A Delsarte–Yudin test of the axes through an eigenspace embedding of the triangular graph T(7) as a ground state of exp(−2r)/r on ℝP¹³

N = 21 undirected axes in ℝ¹⁴ act as classical particles. Two at an angle θ have the distance r = sin θ. The energy E sums exp(−2r)/r over all 210 pairs, and E₀ is its minimum. The candidate is the axes through the vertices of the triangular graph T(7), which is distance-regular with intersection array {10, 4; 1, 4}, projected on the eigenspace −2 of its adjacency matrix and normalized.

Bounds are rounded outwards (lower ones down, upper ones up). Unlike other decimals, differences from a bound (also as percentages) use its printed value.

A vertex has 10, 10 others at graph distances 1, 2. The eigenvalue equation for the inner products t_i at distance i reads 10t₁ = −2, 1 + 5t₁ + 4t₂ = −2t₁, so they are −1/5, 1/10. Their squares sum to 3/2 over all vertices, which confirms the dimension 21/(3/2) = 14. For axes these inner products are squared.

Write exp(−2r)/r as f(t), with t = cos²θ. The zonal polynomials of ℝP¹³ are P₁ = (14t − 1)/13, P₂ = (96t² − 32t + 1)/65, P₃ = (528t³ − 360t² + 54t − 1)/221, … Decimals are calculated from unrounded values, and then rounded.
t | partners n | f | P₁ | P₂ | P₃
1/100 | 10 | 0.13738752 | −43/650 | 431/40625 | −0.0022420
1/25 | 10 | 0.14382172 | −11/325 | −79/40625 | 9653/3453125
So E/N = ½ Σ n f = 1.4060462. The candidate's structure factors S_k = 1 + Σ n P_k are S₁ = 0, S₂ = 8829/8125, S₃ = 277779/276250, so it's a 1-design. Any configuration's S_k are sums of squares, and for h = Σ c_k P_k,
2E/N = 21c₀ − h(1) + Σ n (f − h) + Σ_(k≥1) c_k S_k.
A bound needs h ≤ f and c₁, c₂, … ≥ 0.

Interpolating f at its own 1/100, 1/100, 1/25, 1/25 gives Newton coefficients 0.13738752, 0.20746729, 0.23353134, 0.23933345, and h = 0.15366182 + 0.28412973 P₁ + 0.258885 P₂ + 0.10017556 P₃. It proves E₀/N ≥ 1.2150, and misses the candidate by (c₂S₂ + c₃S₃)/2 ≈ 0.191.

With S₁ = 0 the 20 partners have the mean t = 1/40, so Jensen's inequality suggests a tangent there. At t = 1/40, f = 0.14055128 and f′ = 0.2144194, so the tangent is h = 0.15050647 + 0.19910373 P₁. The slack f − h = (t − 1/40)² f⁽²⁾(ξ)/2 is nonnegative, like every derivative of f. Hence E₀/N ≥ (21c₀ − h(1))/2 ≈ (21 × 0.15050647 − 0.3496102)/2, and
1.405512 ≤ E₀/N ≤ 1.406047.

These bounds differ by 0.000535, which is 0.40% of the 0.135 saved over random positions. Of the slack, 49.2% comes from t = 1/100 and 50.8% from t = 1/25. The candidate is not a ground state: numerical descent reaches a verified E/N ≤ 1.405727, which is below the candidate's E/N by 0.000319, or 60% of the gap. So 1.405512 ≤ E₀/N ≤ 1.405727.